Weighted cluster bounds for the symmetric periodic Anderson model on the simple cubic lattice at n = 2

Spin-½ electrons move on an infinite three-dimensional lattice. Each site i also has a second orbital, labelled i′. The bond vectors, in the lattice basis, are (1,0,0), (0,1,0), (0,0,1). Each site has six bonds.

  H = −Σ_bonds t T_ij + Σ_sites [(U₂/2) q_i′² − v T_ii′],

with T_ij = Σ_σ (c†_iσ c_jσ + h.c.) and q_i = n_i − 1. Here t = 1, U₂ = 6 and v = 1.5. There are n = 2 electrons per site, and e is the ground-state energy per site. How well do clusters of 2 to 4 sites, and stars, bound e from below?

Bounds are rounded outwards (lower ones down, upper ones up), and levels are rounded down unless marked “about”. Unless stated otherwise, gaps and percentages come from the printed numbers.

Single bonds. Sharing each site's terms equally among its bonds writes H as a sum of two-site operators h.
  3 per cell: h = −T_12 − 0.25(T_11′ + T_22′) + 0.5(q_1′² + q_2′²). With N = 0 to 8 electrons the lowest levels are 1, 0.25 − 0.25√2 ≥ −0.1036, −1.2014, −1.7120, −2.0945, −1.7120, −1.2014, 0.25 − 0.25√2 ≥ −0.1036 and 1.
The minima add, so e ≥ 3 × (−2.0945) = −6.2835.

Stars. Give each site its own terms and half of each of its bonds. Its neighbours then enter through a single orbital 2, with hopping ½√(Σt²).
  Σt² = 6 × 1², so h = −√1.5 T_12 − 1.5 T_11′ + 3 q_1′², with lowest levels 3, 0.75 − 0.25√33 ≥ −0.6862, −2.6458, −3.0823, −2.6458, 0.75 − 0.25√33 ≥ −0.6862 and 3 for N = 0 to 6.
So e ≥ −3.0823.

Upper bounds come from trial states. Uncorrelated sites, filled at random so as to minimize just the on-site terms, have energy about −1.8541. A Hartree–Fock state in a doubled cell (local spins up to 0.40 per orbital, hardly any net spin) gives e ≤ −2.6378. Separate rods holding 1/2 of the bonds, in matrix-product states of bond dimension 50, give e ≤ −2.3663. A gap is the distance from a lower bound to −2.6378, relative to the energy −1.8541 + 2.6378 = 0.7837 gained over the uncorrelated sites.

Anderson's clusters. Averaging a ground state over the lattice's symmetries keeps its energy and gives equivalent terms equal means. So if a cluster operator h has the same total coefficient, for each type of term, as one cell of H, then e = ⟨h⟩, which is at least the lowest level λ of h over all sectors of particle number and Sᶻ. Particle–hole symmetry makes a chemical potential unnecessary. A cluster's means refer to the lowest state of h, or to a mixture if there are several. The table gives the lower bound on e when each total is shared equally, and when the shares are optimized. Sites are named by position, so 100 is the site at (1,0,0).
row | sites | shape | bonds | largest sector | equal weights | optimized | gap | seconds
(a) | 000 001 010 | path | 2 | 400 | −4.9589 | −4.7101 | 264% | 0.5
(b) | 000 001 010 011 | 4-ring | 4 | 4900 | −3.9519 | −3.9519 | 168% | 2
(c) | 000 001 010 100 | star | 3 | 4900 | −4.4274 | −3.9859 | 172% | 13
No row reaches the star bound.

Number the sites as listed, from 1. Row (a) has bonds 12 13. In its certificate, h is the sum over rows of the coefficient times the average of the operators.
operators | equal share | mean at equal shares (uncertified) | optimized coefficient, rounded
T_ii′, total −1.5:
  T_11′ | 1/3 | 0.42 | −1.5
  T_22′, T_33′ | 2/3 | 1.04 | 0
q_i′², total 3:
  q_1′² | 1/3 | 0.04 | 3
  q_2′², q_3′² | 2/3 | 0.16 | 0
The terms that leave no choice add −3(T_12 + T_13)/2.
With 0, 1, 2, … electrons the lowest levels are about 3.00, −0.84, −3.63, −4.710, −4.710, −4.710, −4.710, −4.710, −4.710, −4.710, −3.63, −0.84, 3.00. The proved minimum gives e ≥ −4.7101. Equal weights let ⟨T_22′⟩ exceed ⟨T_11′⟩ by 0.62, and the optimum brings both to about 0.66.

Reweighting (a) gains 0.2488, or 11% of its gap at equal weights. By the unrounded bounds of separate runs, reweighting only T_ii′ gives 76% of that gain and only q_i′² gives 25%.

The gap 2.0723 of (a) splits among the terms of H by the difference of their uncertified means:
term | coefficient per site | mean in the bound | in the best trial state | part of the gap
T_ii′ | −1.5 | 0.6563 | 0.9616 | −0.458
T_ij | −3 | 1.3295 | 0.5709 | 2.276
q_i′² | 3 | 0.0876 | 0.1724 | 0.254

Result: −3.0823 ≤ e ≤ −2.6378, a gap of 57%. The lower bound comes from the stars, as worked above.